Weighted clusters for the spin-1 Heisenberg model in a field on an eight-coordinated hexagonal net, J = (1, 1), h = 2

Spins 1 sit on an infinite eight-coordinated hexagonal net. Its 3D cell has six sites (A1 to A6), and A4(−1,0,0) is A4 shifted by (−1,0,0) cells. Each cell's 24 bonds form two symmetry classes:
class 1, J₁ = 1: A1–A4, A1–A4(−1,0,0), A1–A6, A1–A6(−1,−1,0), A2–A3, A2–A3(0,1,0), A2–A5, A2–A5(1,1,0), A3–A5, A3–A5(1,0,0), A4–A6, A4–A6(0,−1,0) (making sheets)
class 2, J₂ = 1: A1–A2, A1–A2(−1,−1,−1), A1–A3, A1–A3(−1,0,−1), A2–A4, A2–A4(0,1,1), A3–A6, A3–A6(0,−1,1), A4–A5, A4–A5(1,0,−1), A5–A6, A5–A6(−1,−1,1) (making a connected net)
H = Σ J Sᵢ·Sⱼ − h Σ Sᶻᵢ counts each bond once, with h = 2 and ħ = 1. Bound the ground-state energy per site, e.

Bounds are rounded outwards (lower ones down, upper ones up), and a tiny safety margin can shift even round values. Unless stated otherwise, gaps and percentages come from the printed numbers.

Let c₁, c₂ be the means of ⟨S·S⟩ over each class and m that of ⟨Sᶻ⟩ over the sites. Then e = 2c₁ + 2c₂ − 2m. Let each bond take the field 0.25 |J| from each end. One bond has S·S = −2, −1, 1 at total spin 0, 1, 2, and its lowest levels there are −2, −1.25, 0.5. Term by term, e ≥ −4 × 2 = −8.0000.

Any state bounds e from above. These repeat a unit along the given cell vectors, perhaps with commuting or disjoint gates on top, so that interval arithmetic can evaluate them on the infinite lattice.
optimized unit | repeated by | e ≤
six unentangled spins | (1,0,0) (0,1,0) (0,0,1) | −2.1666
six spins with 24 commuting gates exp(−iθSᶻSᶻ), one a bond, in local axes | (1,0,0) (0,1,0) (0,0,1) | −2.4253
one 6-site cluster | (1,0,0) (0,1,0) (0,0,1) | −2.3130
two 6-site clusters joined by four 3-site gates | (1,1,−1) (1,0,0) (0,1,1) | −2.3914

For Anderson's cluster bound, spread one cell's total couplings, 12 for c₁, 12 for c₂ and −12 for m, over the matching terms in a cluster, to make an operator W. Averaged over its symmetry copies, ⟨W⟩ = 6e in the ground state, so e ≥ λ/6 for its lowest eigenvalue λ. The weights can be tuned, and other terms added with weights that cancel over equivalent places, since neither changes that average. These are five of 32 clusters tried with tuned weights, each the best trade-off of bound and simplicity in its size range, except IV, picked as a weaker contrast:
I, a triangle with one of its 15 neighbours: A1, A2, A3, A5
II, a triangle with two of its 15 neighbours: A1, A2, A3, A4, A6
III, a triangle with four of its 15 neighbours: A1, A2, A3, A4, A6, A3(−1,0,−1), A2(−1,−1,−1)
IV, A1 with four of its eight neighbours and two further sites: A1, A4, A6, A4(−1,0,0), A6(−1,−1,0), A5, A5(0,0,−1)
V, A1 with its eight neighbours: A1, A4, A6, A4(−1,0,0), A6(−1,−1,0), A2, A3, A3(−1,0,−1), A2(−1,−1,−1)

The table has certified lower bounds on e, with the number of free weights in brackets. The gap is from a row's best bound to the best trial state's energy, relative to that energy's magnitude, 2.4253.
cluster | sites | bonds by class | equal weights | tuned weights | added one- and two-site terms | added three-site terms | gap | seconds
I | 4 | 3+2 | −4.3334 | −3.4845 (3) | −3.3682 (12) | −3.3320 (16) | 37% | 0.6
II | 5 | 4+4 | −3.5001 | −3.1279 (5) | −3.1134 (23) | −3.0504 (69) | 26% | 2
III | 7 | 5+6 | −3.5792 | −2.9715 (8) | −2.9496 (38) | −2.9224 (116) | 20% | 15
IV | 7 | 6+4 | −4.1682 | −3.4624 (3) | −3.3336 (13) | −3.3038 (17) | 36% | 3
V | 9 | 8+8 | −3.4723 | −2.7896 (5) | −2.7825 (23) | not run | 15% | 18
On V, tuned weights close 65% of the gap from −3.4723 and added one- and two-site terms 0.68%. The 5 sites of II beat the 7 of IV by 0.2534.

Number the sites of V from 1 to 9. Each row's terms share its weight evenly.
for | terms | equal weight | mean in a ground state of that W | tuned weight
c₁ | 1–2, 1–3, 1–4, 1–5 | 6 | −0.375 | 8.7
c₁ | 2–3, 4–5 | 3 | −1.250 | 1.7
c₁ | 6–7, 8–9 | 3 | −1.250 | 1.6
c₂ | 1–6, 1–7, 1–8, 1–9 | 6 | −0.375 | 8.7
c₂ | 2–6, 3–7, 4–9, 5–8 | 6 | −1.250 | 3.3
m | 1 | −4/3 | −0.500 | −4.8
m | 2, 3, 4, 5 | −16/3 | 0.188 | −3.6
m | 6, 7, 8, 9 | −16/3 | 0.188 | −3.6
Equal weights let c₂ be −1.250 on 2–6 but −0.375 on the equivalent 1–6. Tuning gives these two terms the weights 0.83 and 2.2, and both means become −0.616 in a mixture of the tuned W's lowest states. For total Sᶻ = 3, 4, 5, 6, 7, W's lowest levels are −16.5292, −16.6689, −16.7429, −16.3453, −16.0007, and no other sector goes below the least of them. With these rounded weights, interval Cholesky factorization proves W ≥ −16.7430, so e ≥ −2.7905. The table's −2.7896 comes from a separate certificate, with the weights tuned to seven decimals.

That optimum still tells apart operators that the lattice makes equivalent. Added terms equalize the sets (a), (b) and (c) in turn, each the best of up to four tried, using eight of the 18 further free weights.
set | added terms | mean just before its turn | weight
(a) | SˣSˣ + SʸSʸ on 1–2, 1–3, 1–4, 1–5 | −0.354 | −0.277
(a) | SˣSˣ + SʸSʸ on 2–3, 4–5 | −0.502 | 0.097
(a) | SˣSˣ + SʸSʸ on 6–7, 8–9 | −0.502 | 0.18
(b) | Sᶻ₁(Sᶻ₆)², Sᶻ₁(Sᶻ₇)², Sᶻ₁(Sᶻ₈)², Sᶻ₁(Sᶻ₉)² | 0.086 | −0.761
(b) | (Sᶻ₁)²Sᶻ₆, (Sᶻ₁)²Sᶻ₇, (Sᶻ₁)²Sᶻ₈, (Sᶻ₁)²Sᶻ₉ | 0.107 | 0.349
(b) | Sᶻ₂(Sᶻ₆)², Sᶻ₃(Sᶻ₇)², Sᶻ₄(Sᶻ₉)², Sᶻ₅(Sᶻ₈)² | 0.113 | 0.196
(b) | (Sᶻ₂)²Sᶻ₆, (Sᶻ₃)²Sᶻ₇, (Sᶻ₅)²Sᶻ₈, (Sᶻ₄)²Sᶻ₉ | 0.113 | 0.216
(c) | Sᶻ₁(Sᶻ₂)², Sᶻ₁(Sᶻ₃)², Sᶻ₁(Sᶻ₄)², Sᶻ₁(Sᶻ₅)² | 0.092 | −0.646
(c) | (Sᶻ₁)²Sᶻ₂, (Sᶻ₁)²Sᶻ₃, (Sᶻ₁)²Sᶻ₄, (Sᶻ₁)²Sᶻ₅ | 0.103 | 0.286
(c) | Sᶻ₂(Sᶻ₃)², (Sᶻ₂)²Sᶻ₃, Sᶻ₄(Sᶻ₅)², (Sᶻ₄)²Sᶻ₅ | 0.104 | 0.238
(c) | Sᶻ₆(Sᶻ₇)², (Sᶻ₆)²Sᶻ₇, Sᶻ₈(Sᶻ₉)², (Sᶻ₈)²Sᶻ₉ | 0.101 | 0.122
The eight earlier weights are now 8.912, 1.569, 1.519, 8.725, 3.275, −3.964, −4.046, −3.99. With this rounding, W ≥ −16.7087, so e ≥ −2.7848, a gain of 0.0057. With unrounded weights, the three steps bring 12%, 77% and 11% of the gain. The table's −2.7825 comes from a separate certificate, with all 23 free weights tuned to seven decimals.

The best lower bound is the table's entry for V with added one- and two-site terms, whose certificate isn't printed. So −2.7825 ≤ e ≤ −2.4253, which is 0.2587 to 0.6159 below the unentangled state's −2.1666.
uncertified mean | optimum of cluster V | best trial state | difference × coefficient in e
c₁ | −0.6118 | −0.5214 | 0.1808
c₂ | −0.6118 | −0.5214 | 0.1808
m | 0.1676 | 0.1700 | −0.0048
The last column adds up to 0.3568, which differs from cluster V's gap of 0.3572 owing to rounding.

Retuning cluster III, without added terms, at other values of h gives these bounds, beside its uncertified means:
h | e ≥ | c₁ | c₂ | m
0.5 | −2.8331 | −0.76 | −0.65 | 0.04
1 | −2.8618 | −0.75 | −0.65 | 0.07
1.5 | −2.9068 | −0.73 | −0.64 | 0.11
2.5 | −3.0536 | −0.69 | −0.61 | 0.18
3 | −3.1529 | −0.67 | −0.59 | 0.21
4 | −3.3959 | −0.62 | −0.54 | 0.27
Used as a trial state at another h, the original ground state has energy e + (−m)(h − 2), which can't be below that row's bound. Since e ≤ −2.4253, h = 4 gives m ≤ (−3.3959 + 2.4253)/(−2) ≤ 0.486 and h = 0.5 gives m ≥ (−2.8331 + 2.4253)/1.5 ≥ −0.272.